Electrons at fillings 1/7, 1/3 and 1/2 of bilayer graphene's N = 2 Landau level, above a metal gate

Spin-polarized electrons on the infinite plane are confined to bilayer graphene's N = 2 Landau level, with ν particles per flux quantum. Lengths are in magnetic lengths ℓ, and energies in e²/ℓ. A metal plane at distance 3 gives each charge an opposite image. The pair potential is v(r) = 1/r − 1/√(r² + 36), with transform v̂(k) = 2π(1 − exp(−6k))/k. The level's form factor is F = 1 − (1/2)x + (1/16)x², with x = k². We bound ε, the least interaction energy per particle less the uniform mean field, in this projected model.

Bounds are rounded outwards: lower ones and their terms down, and upper ones (the trial states' energies) up. Gaps and percentages come from the printed numbers.

The guiding centres Rⱼ have a structure factor s = ⟨|Σⱼ exp(ik·Rⱼ)|²⟩/N ≥ 0, averaged over angles and without the mean density's peak. Write x = k² and [f] = ∫s f exp(−x/2) dx. A particle has on average aₘ = 2ν − 2(−1)ᵐ + [Lₘ] ≥ 0 partners of relative angular momentum m, with Laguerre's Lₘ(x). The statistics make aₘ = 0 for even m. With U = (1 − (1/2)x + (1/16)x²)² v̂/(4π), ε = ε₀ + [U]/2, where ε₀ = −½∫U exp(−x/2) dx = −0.29696, rounded down. Since s ≥ 0, any W ≤ U has [W] ≤ [U]. A certificate is a W whose moment the constraints bound from below. Interval arithmetic proves each inequality for all x > 0.

Those are the pair constraints. For three-fermion operators O, ⟨O†O + OO†⟩ ≥ 0 gives matrix conditions on the same unknowns. T2 is for a pair with odd m and a hole with angular momentum j about it, up to some m + j. Its diagonal is aₘ/4 + [ψ] ≥ 1, where ψ = 2(i!/(i + l)!) xˡ Lᵢ⁽ˡ⁾(x)² exp(−x/2), i = min(m, j) and l = |m − j|. T1 is for three particles, up to some total angular momentum, and starts with 3a₁ + a₃ ≥ 16 − 16/(3ν).

ν = 1/7.
W = 0.2391L₀ + 0.1448L₁ + 0.0885L₂ + 0.033L₃ + 0.0271L₄ + 0.007L₅ = 0.5395 − 0.5642x + 0.4201x²/2 − 0.2114x³/6 + 0.0621x⁴/24 − 0.007x⁵/120 ≤ U

x | 0.5 | 1.3 | 2 | 5.1 | 7 | 13.1
U | 0.4085 | 0.0909 | 0.0221 | 0.0013 | 0.0598 | 3.700
W | 0.3057 | 0.0908 | 0.0090 | 0.0010 | 0.0297 | 3.685

So [W] = 0.3398 − 1.079ν + 0.1448a₁ + 0.033a₃ + 0.007a₅, and ε ≥ −0.29696 + 0.09282 = −0.20414.

ν = 1/3.
W = 0.0951L₀ + 0.0492L₁ + 0.0312L₂ + 0.0116L₄ + 0.0009L₅ = 0.188 − 0.1625x + 0.1098x²/2 − 0.0554x³/6 + 0.0161x⁴/24 − 0.0009x⁵/120 ≤ U

x | 0.5 | 1 | 2.4 | 4 | 7.7 | 10 | 15 | 22.3
U | 0.4085 | 0.1578 | 0.0083 | 0 | 0.1319 | 0.8005 | 7.383 | 46.39
W | 0.1194 | 0.0718 | 0.0082 | −0.0105 | 0.1316 | 0.7780 | 7.206 | 46.01

So [W] = 0.1756 − 0.376ν + 0.0492a₁ + 0.0009a₅, and ε ≥ −0.29696 + 0.02513 = −0.27183.

ν = 1/2. Use T2 for m = 1 and j = 4, with ψ = (1/12)x³(4 − x)² exp(−x/2). The optimum with pair constraints alone violates it, with a₁/4 + [ψ] = 0.529.
W = 0.1476L₀ + 0.0993L₁ + 0.0489L₂ + 0.031L₃ + 0.0227L₄ − 0.0018L₆ + 0.0252ψ = 0.3477 − 0.3701x + 0.2511x²/2 − 0.0858x³/6 − 0.0043x⁴/24 + 0.0108x⁵/120 − 0.0018x⁶/720 + 0.0252ψ ≤ U

x | 0.5 | 1 | 2.4 | 5 | 7 | 10 | 18.9
U | 0.4085 | 0.1578 | 0.0083 | 0.0009 | 0.0598 | 0.8005 | 22.14
W | 0.1947 | 0.1002 | 0.0081 | 0.0002 | −0.0119 | 0.1194 | 22.14

So [W] ≥ 0.01703 + 0.0252(a₁/4 + [ψ] − 1) + 0.031(3a₁ + a₃ − 16/3), and ε ≥ −0.29696 + 0.00851 = −0.28845.

Upper bounds come from Hartree–Fock states. Uniform occupation gives νε₀, and each density wave adds its direct energy less its exchange. Each crystal starts as named and is iterated towards self-consistency, which changes its pattern where marked. One crystal that converged poorly, and one with nearly the same aₘ as another, are left out.

State | ν = 1/7 | ν = 1/3 | ν = 1/2
uniform occupation | −0.0424 | −0.0989 | −0.1484
stripes | −0.1506 (period 5.7) | −0.2132 (period 4.5) | −0.2389 (period 4.3)
triangular Wigner crystal | −0.1845 | −0.2370 | −0.2469
triangular crystal of 2-particle bubbles | −0.1700 (relaxed to a honeycomb) | −0.2073 | −0.2419
triangular crystal of 3-particle bubbles | – | −0.1656 | −0.2296
triangular crystal of 4-particle bubbles | – | – | −0.2130

Optimized lower bounds follow, first from the pair constraints up to a given m, and last with one group of them left out.

Constraints | ν = 1/7 | ν = 1/3 | ν = 1/2 | Time
s ≥ 0 alone | −0.2970 | −0.2970 | −0.2970 | –
m ≤ 1 | −0.2886 | −0.2963 | −0.2970 | 0.04 s
m ≤ 3 | −0.2451 | −0.2848 | −0.2970 | 0.06 s
m ≤ 5 | −0.2040 | −0.2718 | −0.2970 | 0.05 s
m ≤ 7 | −0.1964 | −0.2704 | −0.2948 | 0.06 s
m ≤ 11 | −0.1938 | −0.2698 | −0.2947 | 0.09 s
m ≤ 15 | −0.1938 | −0.2694 | −0.2947 | 0.1 s
m ≤ 19 | −0.1937 | −0.2693 | −0.2947 | 0.1 s
pairs and T1 to 15 | −0.1937 | −0.2693 | −0.2821 | 0.2 s
pairs and T2 to 4 | −0.1937 | −0.2693 | −0.2943 | 0.1 s
pairs and T2 to 10 | −0.1937 | −0.2675 | −0.2789 | 0.3 s
pairs and T1 to 15 and T2 to 16 | −0.1935 | −0.2634 | −0.2774 | 1.4 s
m ≤ 19 without the statistics' zeros | −0.1938 | −0.2710 | −0.2948 | –
m ≤ 19 without aₘ ≥ 0 | −0.2930 | −0.2939 | −0.2947 | –

With gaps relative to the best trial state's gain over uniform occupation:
At ν = 1/7, −0.1935 ≤ ε ≤ −0.1845 (6.3%); T1 and T2 close 2.2% of the gap that pairs leave.
At ν = 1/3, −0.2634 ≤ ε ≤ −0.2370 (19%); T1 and T2 close 18% of the gap that pairs leave.
At ν = 1/2, −0.2774 ≤ ε ≤ −0.2469 (31%); T1 and T2 close 36% of the gap that pairs leave.

The first amplitudes at the relaxations' optima are uncertified, and 0 means under 0.0005.

m | 1 | 3 | 5 | 7
pseudopotential Vₘ | 0.324 | 0.166 | 0.107 | 0.0731
ν = 1/7: aₘ with pair constraints | 0 | 0 | 0 | 0
with T1 and T2 | 0 | 0 | 0 | 0
in the best trial state | 0 | 0.01 | 0.10 | 0.39
ν = 1/3: aₘ with pair constraints | 0 | 1.19 | 1.85 | 4.10
with T1 and T2 | 0 | 1.64 | 1.89 | 1.00
in the best trial state | 0.28 | 1.40 | 2.08 | 1.52
ν = 1/2: aₘ with pair constraints | 0.17 | 4.70 | 1.36 | 0
with T1 and T2 | 0.72 | 3.18 | 2.02 | 1.30
in the best trial state | 1.18 | 2.57 | 1.99 | 1.50